A quantum Hall bilayer at total filling 2/3 of the n = 2 Landau level, with bare Coulomb repulsion

Spin-polarized electrons, half in each of two infinite planes, are confined to the n = 2 Landau level, at total filling ν = 2/3, with no tunnelling. Lengths are in magnetic lengths ℓ, and energies in e²/ℓ. The pair potential is v(r) = 1/r, with transform v̂(k) = 2π/k. The level's form factor is F = 1 − x + (1/8)x², with x = k². Between the layers it is v_o = v(√(r² + d²)), for separations d = 0.3, 0.6 and 2. We bound ε, the least interaction energy per particle less the uniform mean field, in this projected model.

Bounds are rounded outwards: lower ones and their terms down, and upper ones (the trial states' energies) up. Gaps and percentages come from the printed numbers.

A particle has on average aₘ ≥ 0 partners of relative angular momentum m in its own layer, and bₘ ≥ 0 in the other. The guiding centres Rⱼ have three nonnegative structure factors s = ⟨|Σⱼσⱼ exp(ik·Rⱼ)|²⟩/N, averaged over angles. In s₊, σ = 1 and the mean density's peak is removed; in s₋, σ = ±1 by layer; and in sₓ, σ flips the layer. With [f] = ∫s f exp(−x/2) dx, x = k² and Laguerre's Lₘ(x),

aₘ = 2/3 − 2(−1)ᵐ + ([Lₘ]₊ + [Lₘ]₋)/2, bₘ = 2/3 + ([Lₘ]₊ − [Lₘ]₋)/2, [Lₘ]ₓ = (−1)ᵐ(2 − bₘ).

The last relation holds because swapping a pair's labels is, by the statistics, swapping its positions. Likewise aₘ = 0 for even m. With U_± = F²(v̂ ± v̂_o)/(8π), ε = ε₀ + ([U₊]₊ + [U₋]₋)/2, where ε₀ = −½∫(U₊ + U₋) exp(−x/2) dx = −0.40146, rounded down. Since s ≥ 0, any W ≤ U has [W] ≤ [U], and any Y ≥ 0 has [Y] ≥ 0. A certificate is a W whose moment the constraints bound from below. Interval arithmetic proves each inequality for all x > 0.

d = 0.3.
W₊ = 0.037L₀ + 0.0235L₂ + 0.002L₃ + 0.0345L₄ + 0.0045L₅ = 0.1015 − 0.2135x + 0.2815x²/2 − 0.185x³/6 + 0.057x⁴/24 − 0.0045x⁵/120 ≤ U₊
W₋ = 0.02L₀ + 0.0125L₂ + 0.002L₃ + 0.0185L₄ + 0.0015L₅ = 0.0545 − 0.1125x + 0.1445x²/2 − 0.091x³/6 + 0.026x⁴/24 − 0.0015x⁵/120 ≤ U₋

x | 0.5 | 1.2 | 1.3 | 2 | 2.7 | 4 | 5.7 | 7.2
U₊ | 0.1805 | 0.0002 | 0.0030 | 0.0731 | 0.1525 | 0.1936 | 0.0636 | 0.0106
W₊ | 0.0262 | −0.0005 | 0.0007 | 0.0276 | 0.0651 | 0.0958 | 0.0288 | 0.0092
U₋ | 0.0191 | 0.00003 | 0.0005 | 0.0153 | 0.0368 | 0.0564 | 0.0218 | 0.0040
W₋ | 0.0145 | −0.0005 | 0.0001 | 0.0141 | 0.0347 | 0.0544 | 0.0202 | −0.0015

So [W₊]₊ + [W₋]₋ = 0.272 − 0.203ν + 0.017b₀ + 0.011b₂ + 0.004a₃ + 0.016b₄ + 0.006a₅ + 0.003b₅, and ε ≥ −0.40146 + 0.06833 = −0.33313.

d = 0.6.
W₊ = 0.034L₀ + 0.021L₂ + 0.0045L₃ + 0.03L₄ + 0.0035L₅ = 0.093 − 0.193x + 0.2495x²/2 − 0.1595x³/6 + 0.0475x⁴/24 − 0.0035x⁵/120 ≤ U₊
W₋ = 0.03L₀ + 0.018L₂ + 0.0045L₃ + 0.026L₄ + 0.0035L₅ = 0.082 − 0.171x + 0.2225x²/2 − 0.1435x³/6 + 0.0435x⁴/24 − 0.0035x⁵/120 ≤ U₋
Y = 0.001L₀ ≥ 0

x | 0.5 | 1.2 | 1.3 | 2 | 2.8 | 4 | 5.8 | 6.8
U₊ | 0.1651 | 0.0001 | 0.0026 | 0.0631 | 0.1373 | 0.1626 | 0.0454 | 0.00005
W₊ | 0.0245 | −0.0009 | 0.0001 | 0.0241 | 0.0637 | 0.0925 | 0.0317 | −0.0019
U₋ | 0.0345 | 0.00004 | 0.0009 | 0.0253 | 0.0636 | 0.0874 | 0.0281 | 0.00003
W₋ | 0.0214 | −0.0006 | 0.0002 | 0.0217 | 0.0568 | 0.0815 | 0.0259 | −0.0055
Y | 0.0010 | 0.0010 | 0.0010 | 0.0010 | 0.0010 | 0.0010 | 0.0010 | 0.0010

So [W₊]₊ + [W₋]₋ − [Y]ₓ = 0.284 − 0.186ν + 0.005b₀ + 0.003b₂ + 0.009a₃ + 0.004b₄ + 0.007a₅, and ε ≥ −0.40146 + 0.08000 = −0.32146.

d = 2.
W₊ = 0.0365L₀ + 0.0215L₂ + 0.007L₃ + 0.0305L₄ + 0.005L₅ = 0.1005 − 0.211x + 0.2755x²/2 − 0.179x³/6 + 0.0555x⁴/24 − 0.005x⁵/120 ≤ U₊
W₋ = 0.0375L₀ + 0.0215L₂ + 0.007L₃ + 0.0305L₄ + 0.005L₅ = 0.1015 − 0.211x + 0.2755x²/2 − 0.179x³/6 + 0.0555x⁴/24 − 0.005x⁵/120 ≤ U₋
Y = 0.001L₀ ≥ 0

x | 0.5 | 1.2 | 2.5 | 4 | 6.2 | 8.9 | 14.1 | 14.7
U₊ | 0.1240 | 0.0001 | 0.0851 | 0.1273 | 0.0158 | 0.3365 | 9.199 | 11.56
W₊ | 0.0259 | −0.0012 | 0.0541 | 0.1005 | 0.0126 | 0.2847 | 9.063 | 11.38
U₋ | 0.0755 | 0.0001 | 0.0782 | 0.1227 | 0.0156 | 0.3348 | 9.189 | 11.55
W₋ | 0.0269 | −0.0002 | 0.0551 | 0.1015 | 0.0136 | 0.2857 | 9.064 | 11.38
Y | 0.0010 | 0.0010 | 0.0010 | 0.0010 | 0.0010 | 0.0010 | 0.0010 | 0.0010

So [W₊]₊ + [W₋]₋ − [Y]ₓ = 0.306 − 0.201ν + 0.014a₃ + 0.01a₅, and ε ≥ −0.40146 + 0.08600 = −0.31546.

Upper bounds come from Hartree–Fock states. In a coherent one every electron is in the layers' even superposition, and in a staggered one each layer has its own shifted copy of the pattern.

State | d = 0.3 | d = 0.6 | d = 2
coherent uniform occupation | −0.2331 | −0.2156 | −0.1845
coherent stripes | −0.3004 (period 6.2) | −0.2808 (period 6.2) | −0.2411 (period 6.2)
coherent triangular Wigner crystal | −0.2939 (of holes) | −0.2756 (of holes) | −0.2383 (of holes)
coherent triangular crystal of 2-particle bubbles | −0.3053 (of holes) | −0.2855 (of holes) | −0.2450 (of holes)
coherent triangular crystal of 3-particle bubbles | −0.3022 (of holes) | −0.2826 (of holes) | −0.2429 (of holes)
coherent triangular crystal of 4-particle bubbles | −0.2904 (of holes) | −0.2716 (of holes) | −0.2350 (of holes)
staggered stripes | −0.2910 (period 12.1) | −0.2709 (period 6.9) | −0.2707 (period 6.2)
staggered triangular Wigner crystal | −0.2644 | −0.2612 | −0.2565
staggered square Wigner crystal | −0.2691 | −0.2659 | −0.2607
staggered square crystal of 2-particle bubbles | −0.2767 | −0.2773 | −0.2780

Optimized lower bounds follow, first from the pair constraints up to a given m, and last with one group of them left out.

Constraints | d = 0.3 | d = 0.6 | d = 2 | Time
s ≥ 0 alone | −0.4015 | −0.4015 | −0.4015 | –
m ≤ 1 | −0.4015 | −0.4015 | −0.4015 | 0.2 s
m ≤ 3 | −0.4015 | −0.4015 | −0.4015 | 0.3 s
m ≤ 5 | −0.3312 | −0.3185 | −0.3123 | 0.2 s
m ≤ 7 | −0.3311 | −0.3180 | −0.3097 | 0.4 s
m ≤ 11 | −0.3307 | −0.3174 | −0.3091 | 0.4 s
m ≤ 15 | −0.3306 | −0.3174 | −0.3089 | 0.6 s
m ≤ 19 | −0.3306 | −0.3173 | −0.3089 | 0.7 s
m ≤ 19 without the statistics' zeros | −0.3307 | −0.3174 | −0.3096 | –
m ≤ 18 without aₘ ≥ 0 | −0.3317 | −0.3219 | −0.3189 | –
m ≤ 19 without bₘ ≥ 0 | −0.3411 | −0.3206 | −0.3090 | –
m ≤ 19 without sₓ ≥ 0 | −0.3306 | −0.3174 | −0.3089 | –

With gaps relative to the best trial energy:
At d = 0.3, −0.3306 ≤ ε ≤ −0.3053 (8.3%).
At d = 0.6, −0.3173 ≤ ε ≤ −0.2855 (11%).
At d = 2, −0.3089 ≤ ε ≤ −0.2780 (11%).

The first amplitudes at the relaxations' optima are uncertified, and 0 means under 0.0005.

m | 0 | 1 | 2 | 3 | 4 | 5 | 6 | 7
pseudopotential Vₘ in a layer | 0.506 | 0.360 | 0.373 | 0.315 | 0.337 | 0.259 | 0.226 | 0.205
d = 0.3, Vₘ across | 0.456 | 0.354 | 0.343 | 0.307 | 0.297 | 0.254 | 0.224 | 0.204
d = 0.3, aₘ | 0 | 1.31 | 0 | 0 | 0 | 0 | 0 | 2.12
d = 0.3, bₘ | 0 | 1.41 | 0 | 2.04 | 0 | 0 | 3.30 | 0
d = 0.6, Vₘ across | 0.415 | 0.341 | 0.320 | 0.293 | 0.273 | 0.244 | 0.220 | 0.201
d = 0.6, aₘ | 0 | 1.21 | 0 | 0 | 0 | 0 | 0 | 2.59
d = 0.6, bₘ | 0 | 1.47 | 0 | 2.16 | 0 | 0 | 2.83 | 0
d = 2, Vₘ across | 0.289 | 0.264 | 0.245 | 0.229 | 0.214 | 0.201 | 0.189 | 0.178
d = 2, aₘ | 0 | 1.23 | 0 | 0 | 0 | 0 | 0 | 1.78
d = 2, bₘ | 0 | 1.39 | 0 | 2.16 | 0 | 0.99 | 1.69 | 0.01